Weighted cluster bounds for the mass-imbalanced Hubbard model on a chain with four-rings and six sites per cell at n = 1/4

Spin-½ electrons move on an infinite one-dimensional lattice with sites A, B, C, D, E and F in each cell. Each cell's bonds, with the far end's cell offset in brackets, are of four types:
  α: A–B, D–F
  β: A–E, B–C, C–D, E–F
  γ: C–E
  δ: C–E(1)
Coordination numbers are 2 for A, B, D and F, and 4 for C and E.

  H = Σ_bonds [−t↑ T↑_ij − t↓ T↓_ij] + Σ_sites U d_i,

with T↑_ij = c†_i↑ c_j↑ + h.c., T↓_ij = c†_i↓ c_j↓ + h.c., n_i = n_i↑ + n_i↓ and d_i = n_i↑ n_i↓. Here t↑ = 1, t↓ = 0.4 and U = 4. There are n = 1/4 electrons per site, or 3/2 per cell, with any magnetization, and e is the ground-state energy per site. How well do clusters of 2 to 8 sites bound e from below?

Bounds are rounded outwards (lower ones down, upper ones up), and levels are rounded down unless marked “about”; a tiny safety margin can shift even round values. Unless stated otherwise, gaps and percentages come from the printed numbers.

Single bonds. Sharing each site's terms equally among its bonds writes H − μ Σ n_i, with μ = −2.8, as a sum of two-site operators h.
  α, 2 per cell (1 = A, 2 = B): h = −T↑_12 − 0.4 T↓_12 + 2(d_1 + d_2) + 1.4(n_1 + n_2). With N = 0 to 4 electrons the lowest levels are 0, 0.4, 3.8 − 0.2√74 ≥ 2.0795, 5.2 and 9.6.
  β, 4 per cell (1 = A, 2 = E): h = −T↑_12 − 0.4 T↓_12 + 2 d_1 + d_2 + 1.4 n_1 + 0.7 n_2. The levels are 0, 1.05 − 0.05√449 ≥ −0.0095, 1.0596, 4.65 − 0.05√689 ≥ 3.3375 and 7.2.
  γ, 1 per cell (1 = C, 2 = E): h = −T↑_12 − 0.4 T↓_12 + (d_1 + d_2) + 0.7(n_1 + n_2). The levels are 0, −0.3, 1.9 − 0.1√221 ≥ 0.4133, 2.1 and 4.8.
  δ, 1 per cell (1 = C, 2 = E): the same h as γ.
A cell has ⟨Σ n_i⟩ = 1.5, so e ≥ [2 × (0) + 4 × (−0.0095) − 0.3 − 0.3 − 2.8 × 1.5]/6 ≥ −0.8064.

Upper bounds come from trial states. Uncorrelated sites, filled at random so as to minimize just the on-site terms, have energy 0. A Hartree–Fock state (local spins up to 0.13, a net spin of 0.12 per site) gives e ≤ −0.5078. A matrix-product state of bond dimension 16 gives e ≤ −0.5078, with Sᶻ = 3/4 per cell. A gap is the distance from a lower bound to −0.5078, relative to the energy 0.5078 gained over the uncorrelated sites.

Anderson's clusters. Averaging a ground state over the lattice's symmetries keeps its energy and gives equivalent terms equal means. The equivalent sites are A ~ B ~ D ~ F and C ~ E. So if a cluster operator h has the same total coefficient, for each type of term, as one cell of H − μ Σ n_i, then 6e − 1.5μ = ⟨h⟩, which is at least the lowest level λ of h over all sectors of particle number and Sᶻ. Each bound has its own best μ, and a cluster's means refer to a mixture of the lowest states of h with the right density. Several clusters (I, II, …) may share h, and then their λ add. In equal sharing, each of them counts once for every symmetric copy that it has per cell. The table gives the lower bound on e when each total is shared equally, and when the shares are optimized. Sites are named by position, so B1 is site B of cell 1.
row | sites | shape | bonds | largest sector | equal weights | optimized | gap | seconds
(a) | A0 B0 C0; C0 E0 E1 | path; path | 1α 1β; 1γ 1δ | 9 | −0.8438 | −0.7125 | 40% | <0.1
(b) | A0 B0 C0 E0; B0 C0 D0 E1 | 4-ring; star | 1α 2β 1γ; 2β 1δ | 36 | −0.7260 | −0.6727 | 32% | 0.2
(c) | A0 B0 C0 E0; A0 B0 C0 E1 | 4-ring; path | 1α 2β 1γ; 1α 1β 1δ | 36 | −0.7390 | −0.6734 | 33% | 0.2
(d) | A0 B0 C0 E0 E1 | 4-ring, one dangling site | 1α 2β 1γ 1δ | 100 | −0.6306 | −0.6187 | 22% | 0.1
(e) | A0 B0 C0 D0 E0 E1 | 4-ring, two dangling sites | 1α 3β 1γ 1δ | 400 | −0.6228 | −0.5726 | 13% | 0.7
(f) | A0 B0 C0 D0 E0 F0 E1 | two 4-rings, one dangling site | 2α 4β 1γ 1δ | 1225 | −0.5415 | −0.5309 | 4.5% | 2
(g) | A0 B0 C0 D0 E0 F0 A1 E1 | two 4-rings, two dangling sites | 2α 5β 1γ 1δ | 4900 | −0.5580 | −0.5309 | 4.5% | 15
(h) | C0 A1 B1 C1 D1 E1 F1 E2 | two 4-rings, two dangling sites | 2α 4β 1γ 2δ | 4900 | −0.5421 | −0.5281 | 4.0% | 6
With equal weights (g) and (h) each lose to some smaller cluster. Optimized, (f) with 7 sites beats every equal-weight row.

Number the sites as listed, from 1. Row (a) has bonds α 12, β 23 in I and γ 12, δ 13 in II. Its optimized weights, at μ = −2.26, round to
  h on I = −0.8 T↓_12 − 1.6 T↓_23 − 2 T↑_12 − 4 T↑_23 + 8 d_1 + 8 d_2 + 3.2 d_3 + 1.99 n_1 + 7.05 n_2 + 3.16 n_3.
  h on II = −0.4 T↓_12 − 0.4 T↓_13 − T↑_12 − T↑_13 + 1.6 d_1 + 1.6 d_2 + 1.6 d_3 + 1.12 n_1 + 0.12 n_2 + 0.12 n_3.
With 0, 1, 2, … electrons the lowest levels are about 0.000, −0.006, 2.28, 6.96, 15.70, 26.50, 43.60 on I; 0.00, −0.880, −0.76, −0.02, 1.53, 3.80, 7.52 on II. The proved minima give e ≥ [−0.0065 − 0.8801 − 2.26 × 1.5]/6 ≥ −0.7128. A separate certificate, not shown, has less rounded coefficients, and its own minima over all particle numbers give −0.7125.

Row (d) has bonds α 12, β 14 23, γ 34, δ 35. Its optimized weights, at μ = −1.22, round to
  h = −0.8 T↓_12 − 0.62 T↓_14 − 0.98 T↓_23 − 0.4 T↓_34 − 0.4 T↓_35 − 2 T↑_12 − 0.83 T↑_14 − 3.17 T↑_23 − T↑_34 − T↑_35 + 8 d_1 + 8 d_2 + 2.66 d_3 + 2.68 d_4 + 2.66 d_5 + 1.17 n_1 + 3.71 n_2 + 2.16 n_3 + 0.01 n_4 + 0.27 n_5.
The levels are about 0.00, −1.883, −1.881, −1.65, −0.13, 2.50, 5.65, 9.28, 15.75, 24.88, 38.64. The proved minimum gives e ≥ [−1.8826 − 1.22 × 1.5]/6 ≥ −0.6188. A separate certificate with less rounded coefficients gives −0.6187.

Row (e) has bonds α 12, β 15 23 34, γ 35, δ 36. Its optimized weights, at μ = −1.14, round to
  h = −0.8 T↓_12 + 0.05 T↓_15 − 1.34 T↓_23 − 0.31 T↓_34 − 0.4 T↓_35 − 0.4 T↓_36 − 2 T↑_12 − 0.19 T↑_15 − 2.35 T↑_23 − 1.46 T↑_34 − T↑_35 − T↑_36 − 1.16 d_1 + 10.52 d_2 + 6.64 d_4 + 2.85 d_3 + 4.83 d_5 + 0.32 d_6 + 1.07 n_1 + 2.94 n_2 + 0.55 n_4 + 2.19 n_3 − 0.12 n_5 + 0.21 n_6.
The levels are about 0.00, −1.727, −1.728, −1.720, −1.61, −1.37, −0.84, 1.14, 4.28, 9.02, 15.47, 23.32, 37.68. The proved minimum gives e ≥ [−1.7276 − 1.14 × 1.5]/6 ≥ −0.5730. A separate certificate with less rounded coefficients gives −0.5726.

Row (f) has bonds α 12 46, β 15 23 34 56, γ 35, δ 37. In its certificate, at μ = −1, h is the sum over rows of the coefficient times the average of the operators.
operators | equal share | mean at equal shares (uncertified) | optimized coefficient, rounded
T↑_ij on β bonds, total −4:
  T↑_15, T↑_56 | 1/2 | 0.58 | −1.43
  T↑_23, T↑_34 | 1/2 | 0.41 | −2.57
T↓_ij on β bonds, total −1.6:
  T↓_15, T↓_56 | 1/2 | 0.00 | −0.8
  T↓_23, T↓_34 | 1/2 | 0.00 | −0.8
d_i on A, B, D and F, total 16:
  d_1, d_6 | 1/2 | 0.00 | 8
  d_2, d_4 | 1/2 | 0.00 | 8
d_i on C and E, total 8:
  d_3 | 1/3 | 0.00 | 2.67
  d_5 | 1/3 | 0.00 | 2.67
  d_7 | 1/3 | 0.00 | 2.66
n_i on A, B, D and F, total 4:
  n_1, n_6 | 1/2 | 0.21 | 1.89
  n_2, n_4 | 1/2 | 0.10 | 2.11
n_i on C and E, total 2:
  n_3 | 1/3 | 0.49 | 1.29
  n_5 | 1/3 | 0.41 | 0.31
  n_7 | 1/3 | 0.40 | 0.4
The terms that leave no choice add −2(T↑_12 + T↑_46)/2 − 0.8(T↓_12 + T↓_46)/2 − T↑_35 − 0.4 T↓_35 − T↑_37 − 0.4 T↓_37.
The levels are about 0.00, −1.683, −1.686, −1.687, −1.26, −0.14, 1.52, 3.33, 6.26, 9.38, 13.49, 18.00, 22.93, 28.94, 36.00. The proved minimum gives e ≥ [−1.6874 − 1 × 1.5]/6 ≥ −0.5313. A separate certificate with less rounded coefficients gives −0.5309. Equal weights let ⟨T↑_15⟩ exceed ⟨T↑_23⟩ by 0.17, and the optimum brings both to about 0.42.

Reweighting (f) gains 0.0106, or 31% of its gap at equal weights. By the unrounded bounds of separate runs, reweighting only n_i gives 67% of that gain, only T↑_ij gives 26%, only d_i gives under 1% and only T↓_ij gives under 1%. Reweighting all but n_i gives 26%, all but T↑_ij gives 67%, all but d_i gives over 99% and all but T↓_ij gives over 99%.

The gap 0.0231 of (f) splits among the terms of H by the difference of their uncertified means:
term | coefficient per site | mean in the bound | in the best trial state | part of the gap
T↑_ij on α bonds | −1/3 | 0.3055 | 0.4726 | −0.056
T↑_ij on β bonds | −2/3 | 0.4199 | 0.3394 | 0.054
T↑_ij on γ bonds | −1/6 | 0.3632 | 0.4778 | −0.019
T↑_ij on δ bonds | −1/6 | 0.5310 | 0.2665 | 0.044
Six smaller terms, not listed, make up next to nothing.

Result: −0.5281 ≤ e ≤ −0.5078, a gap of 4.0%. The lower bound comes from row (h), by a separate certificate that is not shown.